Four-photon Rabi model with a Kerr term: can a converged truncation be trusted?

A doublet (σz = ±1, σ₊ = σ₋† = |↑⟩⟨↓|) couples to an untruncated oscillator a. In units of a's quantum,
H = a†a + 0.5σz + 0.01a†²a² + 0.01(a⁴ + a†⁴)(σ₊ + σ₋).
Among the states that H connects to |0,↓⟩ (no quanta), the lowest level seems to settle when a few are kept. Is that plateau the sector's ground energy?

Bounds are rounded outwards (lower ones down, upper ones up).

a⁴σ₊ annihilates |0,↓⟩, and a†⁴σ₊ and a†⁴σ₋ alternately generate |0,↓⟩, |4,↑⟩, |8,↓⟩, |12,↑⟩, |16,↓⟩, …. In this chain d(n) = ⟨n|H|n⟩ and β(n) = ⟨n−1|H|n⟩², counting sites from 0.
|8j,↓⟩: d(2j) = 8j − 0.5 + 0.01(8j)(8j−1) = 0.64j² + 7.92j − 0.5, β(2j) = 0.0001(8j)(8j−1)(8j−2)(8j−3).
|8j+4,↑⟩: d(2j+1) = (8j+4) + 0.5 + 0.01(8j+4)(8j+3) = 0.64j² + 8.56j + 4.62, β(2j+1) = 0.0001(8j+4)(8j+3)(8j+2)(8j+1).
Thus d = −0.5, 4.62, 8.06, 13.82, 17.9, 24.3, 29.02, 36.06, … and β = 0, 0.0024, 0.168, 1.188, 4.368, 11.628, 25.5024, 49.14, ….

Cut after sites 1, 2, 3, 4, 6 and 8, the chain gives the upper bounds −0.50046870, −0.50047051, −0.50047052, −0.50047052, −0.50047052 and −0.50047052.

Further along, a flat wave of alternating sign has about this energy:
n | (d(n) + d(n+1))/2 | β(n+1) | β(n+2) | mean d minus both √β
2 | 10.94 | 1.188 | 4.368 | 7.76
4 | 21.1 | 11.628 | 25.5024 | 12.6
10 | 59.26 | 325.8024 | 466.992 | 19.6
20 | 148.46 | 4630.8024 | 5596.536 | 5.60
40 | 422.86 | 69722.4024 | 76845.384 | −118
100 | 2014.06 | 2624562.0024 | 2730458.808 | −1258
200 | 7226.06 | 41474244.0024 | 42307349.448 | −5718

Far out, d grows as 0.64j² and √β as 0.64j². Put the amplitudes 1, −1, … on the 4 sites from n = 2j, which have three links between them. The energy is (Σd − 2Σ√β)/4:
j | Σd | Σ√β ≥ | energy ≤
5 | 267.6 | 65.14 | 34.4
25 | 2514 | 1279.54 | −11.2
50 | 8202 | 4957.54 | −428.2
100 | 29178 | 19513.54 | −2462.2
500 | 657786 | 481561.54 | −76334.2
Its leading term is (0.64 − 6·0.64/4)j² ≈ −0.320j², which tends to −∞. So H has no lower bound in this sector, and −0.50047052 is not a ground-state energy.

Longer cuts give −0.50047052 after site 30, −133.24 after site 50 and −997 after site 100.